Density-matrix bounds for BeSiH₃ as its Si–H bonds stretch, (7e, 7o)

The model geometry is C3v, with these bond lengths in Å: Be–Si 2.23; each Si–H 1.50. Angle: H1–Si–H2 107°. From there Si–H1, Si–H2 and Si–H3 are set to r = 1.3, 1.5, 1.8, 2.2, 2.5, 3 and 3.8 Å, the pieces moving rigidly. At each point H is the Coulomb Hamiltonian of 7 electrons in the 7 natural orbitals of a ²A′ CASSCF/cc-pVDZ solution, with 7 inner orbitals (6 a′, 1 a″) kept full. This finite model is defined by its integrals in double precision, and its lower bounds say nothing about the continuum.

Orbitals at 1.5 Å (Cs labels; main atomic weights):
1 (a′): σ(Si–H); H 1s 48%, Si 3s 27%
2 (a′): σ(Si–H1); Si 3p 41%, H1 1s 38%
3 (a″): σ(Si–H2, Si–H3); H2/H3 1s 57%, Si 3p 41%
4 (a′): on Be; Be 2s 57%, Be 2p 33%
5 (a′): σ*(Si–H); H 1s 47%, Si 3s 35%
6 (a′): σ*(Si–H1); Si 3p 54%, H1 1s 27%
7 (a″): σ*(Si–H2, Si–H3); Si 3p 54%, H2/H3 1s 41%

E(r) is H's lowest doublet eigenvalue, in millihartree (mEh) from −305.247 hartree. The correlation energy will mean its depth below Φ, the high-spin determinant of these orbitals with most weight in that state. How do the lower bounds hold up along this path, and what do they prove about its shape?

Energy bounds are rounded outwards (lower ones down, upper ones up). The gaps and percentages that follow come from the printed numbers.

⟨H⟩ is linear in the one- and two-electron density matrices (the moments), so its minimum under conditions that every state obeys is a lower bound, here certified in interval arithmetic. The minimizing moments are called the optimum. With annihilators a, occupations n = a†a and their total N, ⟨B†B⟩ ≥ 0 for any linear combination B of monomials aa (D), a†a† (Q) or a†a (G). For aaa (T1) or a†aa (T2), the three-electron terms cancel in ⟨B†B + BB†⟩ ≥ 0. With S_z = S = 1/2, the sum rules are ⟨X(N↑ − 4)⟩ = ⟨X(N↓ − 3)⟩ = ⟨XS₊⟩ = 0 for X = 1 or a†a.

Full CI gives the trial state Ψ (²A′), which is numerically exact, so the gaps below are the lower bounds' own slack.
r | natural occupations | weight of Φ | correlation energy | E ≤
1.3 Å | 1.99 1.98 1.98 1.00 0.01 0.01 0.01 | 0.98 | 34.6 | 16.829
1.5 Å | 1.98 1.98 1.98 1.00 0.03 0.02 0.02 | 0.97 | 42.1 | −42.540
1.8 Å | 1.97 1.95 1.95 1.00 0.06 0.04 0.04 | 0.94 | 61.8 | 3.476
2.2 Å | 1.91 1.88 1.88 1.00 0.15 0.09 0.09 | 0.84 | 103 | 121.834
2.5 Å | 1.83 1.77 1.77 1.00 0.28 0.18 0.18 | 0.70 | 148 | 196.046
3 Å | 1.67 1.48 1.48 1.00 0.47 0.47 0.41 | 0.35 | 270 | 263.429
3.8 Å | 1.69 1.17 1.17 1.00 0.83 0.83 0.31 | 0.17 | 397 | 281.408
At 3 Å and 3.8 Å, Φ is a poor reference. It may lie well above the Hartree–Fock determinant, which would make the relative gaps there look smaller.

Lower bounds, with each gap as a share of the correlation energy:
r | DQ | DQG | DQG+T1 | DQG+T1+T2
1.3 Å | −18.1 (101%) | 13.64 (9.2%) | 16.620 (0.60%) | 16.820 (0.026%)
1.5 Å | −68.2 (61%) | −44.97 (5.8%) | −42.762 (0.53%) | −42.549 (0.021%)
1.8 Å | −42.7 (75%) | 0.74 (4.4%) | 3.122 (0.57%) | 3.456 (0.032%)
2.2 Å | 33.3 (86%) | 117.57 (4.1%) | 120.962 (0.85%) | 121.742 (0.089%)
2.5 Å | 32.5 (111%) | 189.30 (4.6%) | 194.347 (1.1%) | 195.773 (0.18%)
3 Å | −11 (102%) | 251.34 (4.5%) | 259.87 (1.3%) | 262.517 (0.34%)
3.8 Å | −80 (91%) | 274.90 (1.6%) | 280.577 (0.21%) | 281.288 (0.030%)
mean seconds | 0.6 | 0.9 | 1.6 | 10

Next is the DQG optimum, uncertified. An eigenvalue is the least value of a condition's mean square over B with coefficients of norm 1 (– if above −10⁻⁵). At 3 Å and 3.8 Å another doublet is so close that the optimum may resemble a mixture of states.
r | DQG gap | largest difference from Ψ's occupations | T1 eigenvalue | T2 eigenvalue | gap closed by T1
1.3 Å | 3.189 | 0.0032 | −0.0023 | −0.0032 | 93%
1.5 Å | 2.43 | 0.0028 | −0.0034 | −0.0050 | 91%
1.8 Å | 2.736 | 0.0037 | −0.0062 | −0.0093 | 87%
2.2 Å | 4.264 | 0.010 | −0.016 | −0.025 | 80%
2.5 Å | 6.746 | 0.025 | −0.034 | −0.054 | 75%
3 Å | 12.089 | 0.024 | −0.070 | −0.11 | 71%
3.8 Å | 6.508 | 0.044 | −0.073 | −0.11 | 87%

At 1.5 Å, Ψ has the leading weights |2221000⟩ 0.969, |1121110⟩ 0.0043, |1211101⟩ 0.0043 (digits are occupations of that point's natural orbitals, in order). The DQG optimum violates T1, for example on orbitals 1 [σ(Si–H)], 2 [σ(Si–H1)], 5 [σ*(Si–H)] and 6 [σ*(Si–H1)]. Take B₁ = a₅↑a₂↓a₁↓ and B₂ = a₆↑a₂↓a₁↓ (braces are anticommutators).
rounded mean of | Ψ | DQG
{B₁†, B₁} = n₁↓n₂↓n₅↑ + (1−n₁↓)(1−n₂↓)(1−n₅↑) = 1 − n₁↓ − n₂↓ − n₅↑ + n₁↓n₂↓ + n₁↓n₅↑ + n₂↓n₅↑ | 0.0043 | 0.0030
{B₂†, B₂} = n₁↓n₂↓n₆↑ + (1−n₁↓)(1−n₂↓)(1−n₆↑) | 0.0015 | 0.0003
{B₁†, B₂} = [n₁↓n₂↓ − (1−n₁↓)(1−n₂↓)]a†₅↑a₆↑ = −(1 − n₁↓ − n₂↓)a†₅↑a₆↑ | −0.0024 | −0.0018
In the last column the cross term's size exceeds the Cauchy–Schwarz limit √(0.0030×0.0003) = 0.0009. For B = B₁ + 2B₂, ⟨B†B + BB†⟩ = 0.0030 + 4×0.0003 − 4×0.0018 = −0.0030, against 0.0007 in Ψ. Alone, this 2×2 block gains next to nothing.

That optimum also violates T2, for example on orbitals 1 [σ(Si–H)], 2 [σ(Si–H1)] and 3 [σ(Si–H2, Si–H3)]. Take B₁ = a†₂↑a₂↓a₁↓ and B₂ = a†₃↑a₃↓a₁↓.
rounded mean of | Ψ | DQG
{B₁†, B₁} = n₁↓(1−n₂↑)n₂↓ + (1−n₁↓)n₂↑(1−n₂↓) = n₂↑ − n₁↓n₂↑ + n₁↓n₂↓ − n₂↑n₂↓ | 0.0021 | 0.0011
{B₂†, B₂} = n₁↓(1−n₃↑)n₃↓ + (1−n₁↓)n₃↑(1−n₃↓) | 0.0021 | 0.0011
{B₁†, B₂} = [n₁↓ + (1−n₁↓)]a†₂↓a†₃↑a₃↓a₂↑ = a†₂↓a†₃↑a₃↓a₂↑ | −0.0020 | −0.0015
In the last column the cross term's size exceeds the Cauchy–Schwarz limit √(0.0011×0.0011) = 0.0011. For B = B₁ + B₂, ⟨B†B + BB†⟩ = 0.0011 + 0.0011 − 2×0.0015 = −0.0008, against 0.0002 in Ψ. Alone, this 2×2 block gains next to nothing.

At 3 Å, where the DQG gap is largest in mEh, Ψ has the leading weights |2221000⟩ 0.354, |2211010⟩ 0.056, |2121100⟩ 0.056. The DQG optimum violates T1, for example on orbitals 1 [σ(Be–Si)] and 7 [mixed]. Take B₁ = a₇↓a₁↓a₁↑ and B₂ = a₇↓a₇↑a₁↓.
rounded mean of | Ψ | DQG
{B₁†, B₁} = n₁↑n₁↓n₇↓ + (1−n₁↑)(1−n₁↓)(1−n₇↓) = 1 − n₁↑ − n₁↓ − n₇↓ + n₁↑n₁↓ + n₁↑n₇↓ + n₁↓n₇↓ | 0.023 | 0.008
{B₂†, B₂} = n₁↓n₇↑n₇↓ + (1−n₁↓)(1−n₇↑)(1−n₇↓) | 0.017 | −0.001
{B₁†, B₂} = −[n₁↓n₇↓ − (1−n₁↓)(1−n₇↓)]a†₁↑a₇↑ = (1 − n₁↓ − n₇↓)a†₁↑a₇↑ | 0.001 | 0.016
The last column's −0.001 for B₂ is already impossible, and the cross term makes it worse. For B = B₁ − B₂, ⟨B†B + BB†⟩ = 0.008 − 0.001 − 2×0.016 = −0.025, against 0.038 in Ψ. Alone, this 2×2 block gives E ≥ 251.39, closing 0.4% of the gap.

That optimum also violates T2, for example on orbitals 1 [σ(Be–Si)] and 4 [σ*(Be–Si, Si–H)]. Take B₁ = a†₄↑a₄↓a₁↓ and B₂ = a†₁↑a₄↓a₁↓.
rounded mean of | Ψ | DQG
{B₁†, B₁} = n₁↓(1−n₄↑)n₄↓ + (1−n₁↓)n₄↑(1−n₄↓) = n₄↑ − n₁↓n₄↑ + n₁↓n₄↓ − n₄↑n₄↓ | 0.201 | 0.097
{B₂†, B₂} = (1−n₁↑)n₁↓n₄↓ + n₁↑(1−n₁↓)(1−n₄↓) | 0.059 | 0.013
{B₁†, B₂} = −[n₁↓n₄↓ − (1−n₁↓)(1−n₄↓)]a†₁↑a₄↑ = (1 − n₁↓ − n₄↓)a†₁↑a₄↑ | −0.022 | −0.052
In the last column the cross term's size exceeds the Cauchy–Schwarz limit √(0.097×0.013) = 0.036. For B = B₁ + 2B₂, ⟨B†B + BB†⟩ = 0.097 + 4×0.013 − 4×0.052 = −0.059, against 0.349 in Ψ. Alone, this 2×2 block gains next to nothing.

At 3.8 Å, Ψ has the leading weights |2221000⟩ 0.168, |2111110⟩ 0.117, |2021200⟩ 0.096. The DQG optimum violates T1, for example on orbitals 1 [σ(Be–Si)], 4 [nonbonding] and 7 [σ(Be–Si)]. For B = a₇↑a₄↑a₁↑, {B†, B} = n₁↑n₄↑n₇↑ + (1−n₁↑)(1−n₄↑)(1−n₇↑) = 1 − n₁↑ − n₄↑ − n₇↑ + n₁↑n₄↑ + n₁↑n₇↑ + n₄↑n₇↑ has the mean 0.016 in Ψ, but −0.024 in that optimum. Alone, this inequality gains next to nothing.

One point's lower bound and another's upper bound enclose E(3.8 Å) − E(1.5 Å), which the trial energies put at 323.948.
conditions | at least | at most | width over that
DQG | 274.90 − (−42.540) = 317.44 | 281.408 − (−44.97) = 326.378 | 2.8%
DQG+T1 | 280.577 − (−42.540) = 323.117 | 281.408 − (−42.762) = 324.17 | 0.33%
DQG+T1+T2 | 281.288 − (−42.540) = 323.828 | 281.408 − (−42.549) = 323.957 | 0.040%
DQG proves that 1.5 Å is the lowest of these points in this orbital space, whereas DQ cannot rule out 1.8 Å or 3.8 Å.